Two strictly correlated electrons in a super-Gaussian cloud with a Gaussian core

In continuous three-dimensional space, two electrons have a density ρ that is the sum of a part ∝ exp(−r²), holding 1.5, and a part ∝ exp(−r³/27), holding 0.5. Pairs at distance d repel with w = 1/d. V is the least mean repulsion of any plan, a joint distribution of the two positions with density ρ.

Bounds on the repulsion are rounded outwards (lower ones down, upper ones up). Gaps come from the printed numbers.

The distance is at most r₁ + r₂, with equality on opposite sides of the centre. Its mean is therefore at most ∫rρ ≈ 1.5·1.128 + 0.5·2.679 ≈ 3.032, and as w is falling and convex, V ≥ w(∫rρ) ≥ 0.329. Placing the second electron at −r₁ gives V ≤ ∫ρ/(4r) ≤ 0.480. Convexity also makes it best to match small radii with large ones, since swapping partners brings two distances closer together whenever one pair has both larger radii. With N(r) the mean number within r, the optimal plan has N(r₁) = t and N(r₂) = 2 − t, for t uniform in (0, 1). The two radii meet at r = 1.27.

To bound its energy, cut t into K equal slices. Since w is convex, a pair's mean repulsion in a slice is at least w at its mean distance (Jensen), and at most the chord of w there, drawn across all distances that the positions' ranges allow (w at the least, if they are unbounded). For K = 5, with the chords from unrounded radii:
t | inner radius | outer radius | mean distance | repulsion ≥ | ≤
0 to 0.2 | 0 to 0.599 | 2.92 to ∞ | 0.438 + 3.64 | 0.245 | 0.343
0.2 to 0.4 | 0.599 to 0.793 | 2.11 to 2.92 | 0.700 + 2.47 | 0.315 | 0.323
0.4 to 0.6 | 0.793 to 0.954 | 1.70 to 2.11 | 0.875 + 1.88 | 0.362 | 0.367
0.6 to 0.8 | 0.954 to 1.11 | 1.46 to 1.70 | 1.03 + 1.57 | 0.384 | 0.387
0.8 to 1 | 1.11 to 1.27 | 1.27 to 1.46 | 1.19 + 1.36 | 0.392 | 0.395

Averaging over the slices, with the last upper bound standing for V in gap/V:
K | V ≥ | V ≤ | gap/V | time
1 | 0.329 | 0.788 | 135% | <0.01 s
2 | 0.336 | 0.467 | 38% | <0.01 s
5 | 0.3396 | 0.3630 | 6.9% | 0.01 s
20 | 0.34060 | 0.34290 | 0.68% | 0.03 s
100 | 0.340675 | 0.340899 | 0.066% | 0.1 s
500 | 0.3406814 | 0.3407080 | 0.0078% | 0.6 s

The dual certificate is the Kantorovich potential u, with u′(r) = w′(r + f), where f is the partner's radius, and u(∞) = 0. Then u(r₁) + u(r₂) − w(d) is greatest on the plan, where it equals 0.629, so V = ∫ρu − 0.629. Uncertified values:
r | N(r) | f | w(r + f) | u(r) | u(f)
0.21 | 0.010 | 4.71 | 0.203 | 0.622 | 0.210
0.36 | 0.050 | 3.97 | 0.231 | 0.615 | 0.245
0.54 | 0.153 | 3.18 | 0.269 | 0.604 | 0.294
0.7 | 0.297 | 2.466 | 0.316 | 0.590 | 0.354
0.83 | 0.444 | 1.991 | 0.354 | 0.576 | 0.408
0.95 | 0.595 | 1.71 | 0.376 | 0.560 | 0.445
1.1 | 0.789 | 1.47 | 0.389 | 0.537 | 0.481
1.2 | 0.915 | 1.345 | 0.393 | 0.522 | 0.500
1.3 | 1.034 | 1.242 | 0.393 | 0.507 | 0.516
1.6 | 1.326 | 1.01 | 0.383 | 0.461 | 0.551
2.1 | 1.598 | 0.795 | 0.345 | 0.394 | 0.580
3.2 | 1.851 | 0.535 | 0.268 | 0.292 | 0.604